Free energy of the spin-½ Heisenberg antiferromagnet in a field on the CdSO₄ net at T = 3

The infinite CdSO₄ net has sites A and B in each cell (x,y,z). The bonds are A–A(0,1,0), A–B, A–B(0,0,−1), B–B(1,0,0) and their translates, where a bare letter means cell 0. Each site has Pauli matrices σ = (X, Y, Z), and H is the sum of σᵢ·σⱼ over bonds and −Zᵢ over sites. Bound f = −T ln tr e^(−H/T) per site.

Bounds are rounded outwards (lower ones down, upper ones up). Gaps and their scale Δ come from the printed numbers, and Δ is rounded up.

Cover the lattice with copies of a tile of N sites. The product of their Gibbs states gives Nf ≤ −T ln tr e^(−H_tile/T) + ⟨cut bonds⟩ (Gibbs–Bogoliubov). For a lower bound, put bonds related by H's symmetries in one class, and divide each coupling in the tile by the share of its class that the tiles keep. H is then the mean of that tiling's symmetric images, and as f is concave in H, Nf is at least the scaled tile's free energy.

The tile 1 = A, 2 = B has these levels, with Sᶻ = ΣZᵢ/2.
total spin 0: −3
total spin 1: 1
These are without the field, which adds −2 Sᶻ.
The trace is e^(1) + e^(1/3) + e^(−1/3) + e^(−1) ≈ 5.1983, and the cut bonds add 0.1173, so f ≤ −2.4138. It lacks a class of bond, and so gives no lower bound.

The tile 1 = A(0,−1,0), 2 = B(0,−1,0), 3 = A, 4 = B, repeated by (1,0,0), (0,2,0) and (0,0,1), has these levels.
total spin 0: −3 − 2√3, −3 + 2√3
total spin 1: −1 − 2√2, −1, −1 + 2√2
total spin 2: 3
These are without the field, which adds −2 Sᶻ.
The trace is e^(2.15) + e^(1.94) + e^(1.28) + e^(1) + e^(0.61) + … ≈ 31.360, and the cut bonds add 0.1748, so f ≤ −2.5404. Scaling 1–2, 3–4 by 2 and 1–3 by 4 makes the trace e^(16/3) + e^(4.981) + e^(4.315) + e^(3.648) + e^(2/3) + … ≈ 471.66, so f ≥ −4.6172.

The tile 1 = A(−1,0,0), 2 = B(−1,0,0), 3 = A, 4 = B, 5 = A(1,0,0), 6 = B(1,0,0), repeated by (3,0,0), (0,1,0) and (0,0,1), has these levels.
total spin 0: −5 − 2√6, −1 − 2√2, −3, −5 + 2√6, −1 + 2√2
total spin 1: −7.629, −6.075, −4.280, −2.699, −1.842, −0.022, 1.425, 2.795, 3.325
total spin 2: −√13, 2 − √5, 1, √13, 2 + √5
total spin 3: 5
These are without the field, which adds −2 Sᶻ.
With them unrounded, the trace is e^(3.30) + e^(3.21) + e^(2.69) + e^(2.54) + e^(2.54) + … ≈ 188.15, and the cut bonds add 0.2601, so f ≤ −2.5752. Scaling 1–2, 3–4, 5–6 by 2 and 2–4, 4–6 by 3 makes the trace e^(7.36) + e^(6.92) + e^(6.26) + e^(5.66) + e^(5.59) + … ≈ 4388, so f ≥ −4.1934.

These are the bounds from the most compact tiles found, with times that leave out that search.
N | bonds kept | f ≥ | f ≤ | time
2 | 1 of 4 | – | −2.4138 | 0.02 s
4 | 3 of 8 | −4.6172 | −2.5404 | 0.02 s
6 | 5 of 12 | −4.1934 | −2.5752 | 0.04 s
8 | 8 of 16 | −4.0031 | −2.6721 | 0.07 s
12 | 13 of 24 | −3.8346 | −2.6947 | 4 s

Now order the sites by z, then y, then x, then letter. Give each a shield, a few earlier sites, and let h be its bonds to earlier sites plus its field. By strong subadditivity, f is at least the mean over sites of ⟨h⟩ − T[S(site and shield) − S(shield)]. Each term alone is at least −T ln λmax(R), where R is e^(−h/T) traced over the site.
A has the earlier neighbours A(0,−1,0), B(0,0,−1), and R has eigenvalues 2.112, 2.780, 3.346, 3.953. Its shield then grows by B(−1,0,0), B(0,1,−1), B(0,2,−1).
B has the earlier neighbours A, B(−1,0,0), and R has eigenvalues 2.112, 2.780, 3.346, 3.953. Its shield then grows by B(0,−1,0), A(1,−1,0), B(1,0,−1).
So −(3/2) ln(3.953 × 3.953) gives f ≥ −4.13. The Markov entropy decomposition instead minimizes that mean over density matrices that agree wherever their images under H's symmetries overlap, with shields grown to k sites. Its gap to the best tiling's f ≤ −2.6947 is given relative to Δ = 1.20, the most that the best lower bound lets f lie below −T ln 2.
k | unknown averages | f ≥ | gap/Δ | time
2 | 11 | −3.5417 | 71% | 0.2 s
3 | 65 | −3.3756 | 57% | 0.3 s
4 | 261 | −3.3107 | 51% | 1 s
5 | 1020 | −3.2776 | 49% | 8 s

These are some uncertified averages in the density matrices that attain those bounds, with a dash where none of them holds the sites.
average | k = 2 | k = 3 | k = 5
⟨XX⟩ on A, A(0,1,0) | −0.451 | −0.427 | −0.385
⟨ZZ⟩ on A, A(0,1,0) | −0.433 | −0.408 | −0.369
⟨XX⟩ on A, B | −0.451 | −0.411 | −0.386
⟨ZZ⟩ on A, B | −0.433 | −0.393 | −0.369
⟨Z⟩ on A | 0.079 | 0.083 | 0.090
⟨ZZ⟩ on A, B(−1,0,0) | 0.323 | 0.250 | 0.148
⟨ZZ⟩ on A(0,−1,0), B(−1,0,0) | – | −0.398 | −0.099
⟨ZZ⟩ on B(0,0,−1), B(−1,0,0) | – | −0.413 | −0.099
⟨ZZ⟩ on B, B(0,−1,0) | – | −0.129 | −0.100

With translations as the only lattice symmetry, k = 3 gives −3.4427. For comparison, the high-temperature series −T ln 2 − (7/2)T⁻¹ + (31/12)T⁻³ is no bound. It is set beside the bounds on f here.
T | k = 3 ≥ | tiles ≤ | series
12 | −8.617 | −8.489 | −8.608
6 | −4.782 | −4.491 | −4.730
3 | −3.376 | −2.694 | −3.150
3/2 | −3.286 | −2.036 | −2.608
3/4 | −3.526 | −1.878 | 0.937